Five electrons on a sphere around a monopole

Five electrons move on a continuous sphere of radius R = 1.5 bohr, pierced evenly by three flux quanta (all Landau levels, no Zeeman term). In units of R and ħ²/mR², and with kinetic momenta π, H = Σ½πᵢ² + ΣV over ten pairs, with V = 1.5/r along the chord r. E is the lowest level with S = 3/2, L = 3/2.

Bounds are rounded outwards (lower ones down, upper ones up). Gaps come from the printed numbers.

Shells l = 3/2, 5/2, 7/2, 9/2, … have energies 0.75, 3.25, 6.75, 11.25, … This symmetry first occurs in the configuration (3/2)⁵, and has 1, 3, 11, 2, 15, 19, 9, … multiplets at kinetic energies 3.75, 6.25, 8.75, 9.75, 11.25, 12.25, 13.75, … So r ≤ 2 gives E ≥ 3.75 + 10 × 0.75 = 11.25.

In Legendre polynomials 1/r = ΣPₖ and r = 4/3 − (4/5)P₁ − (4/21)P₂ − (4/45)P₃ − … By exchange symmetry and angular momentum J, that state and the first of some other symmetries have these numbers of pairs.
pair | J | ⟨1/r⟩ = ⟨P₀⟩ + ⟨P₁⟩ + … | ⟨r⟩ | S = 3/2, L = 3/2 | S = 1/2, L = 3/2 | S = 1/2, L = 1/2 | S = 1/2, L = 5/2
(3/2)², antisymmetric | 0 | 1 − 3/5 + 1/5 − 1/35 = 4/7 | 16/9 | 5/4 | 2 | 3/4 | 3/4
(3/2)², antisymmetric | 2 | 1 − 3/25 − 3/25 − 1/175 = 132/175 | 2288/1575 | 25/4 | 4 | 21/4 | 21/4
(3/2)², symmetric | 1 | 1 − 11/25 + 1/25 + 3/175 = 108/175 | 176/105 | 3/4 | 6/5 | 9/4 | 29/20
(3/2)², symmetric | 3 | 1 + 9/25 + 1/25 + 1/1225 = 1716/1225 | 2288/2205 | 7/4 | 14/5 | 7/4 | 51/20
For S = 3/2, L = 3/2, first order is 3.75 + 1.5 × (0.7143 + 4.7143 + 0.4629 + 2.4514), so E ≤ 16.265. Bazley's V ≥ Π(ΠV⁻¹Π)⁻¹Π, with Π projecting on this configuration, puts 1/⟨r⟩ for ⟨1/r⟩, giving 3.75 + 1.5 × (0.7031 + 4.3023 + 0.4474 + 1.6865) ≈ 14.459, but the untouched levels start at 6.25, so only that much is proved.

Projecting V + c on all products under a kinetic cut leaves the others above cut − 10c. For example 1/(V + 0.2) ≈ 0.742 − 0.394P₁ − 0.121P₂ − 0.0582P₃ − … Against Rayleigh–Ritz there, relative to the Coulomb shift 11.9:
cut | multiplets | c | lower | upper | gap | time
8.75 | 4 | 0 | 8.750 | 15.956 | 61% | 30 ms
11.25 | 17 | 0 | 11.250 | 15.763 | 38% | 0.16 s
14.75 | 61 | 0 | 14.750 | 15.683 | 7.8% | 0.34 s
18.25 | 172 | 0.2 | 15.423 | 15.649 | 1.9% | 1.4 s
At the last cut c = 0 would give 15.412. Altogether 15.423 ≤ E ≤ 15.649. In the trial state's main configurations, the projected (and trial) state has weight 0.924 (0.885) in (3/2)⁵, 0.052 (0.074) in (3/2)⁴(5/2), 0.019 (0.029) in (3/2)³(5/2)², 0.003 (0.007) in (3/2)³(5/2)(7/2) and 0.001 (0.001) in (3/2)³(7/2)², and its pairs average P₁ ≈ −0.155 (−0.159), P₂ ≈ −0.063 (−0.070) and P₃ ≈ −0.006 (−0.010).

The same method encloses those other symmetries' lowest levels.
symmetry | first in | first order | lowest level | against E
S = 1/2, L = 3/2 | (3/2)⁵ | 3.75 + 1.5 × (1.1429 + 3.0171 + 0.7406 + 3.9223) ≈ 16.984 | [14.75, 16.18] | order undecided
S = 1/2, L = 1/2 | (3/2)⁵ | 3.75 + 1.5 × (0.4286 + 3.9600 + 1.3886 + 2.4514) ≈ 16.093 | [14.75, 15.52] | order undecided
S = 1/2, L = 5/2 | (3/2)⁵ | 3.75 + 1.5 × (0.4286 + 3.9600 + 0.8949 + 3.5721) ≈ 17.033 | [14.75, 16.19] | order undecided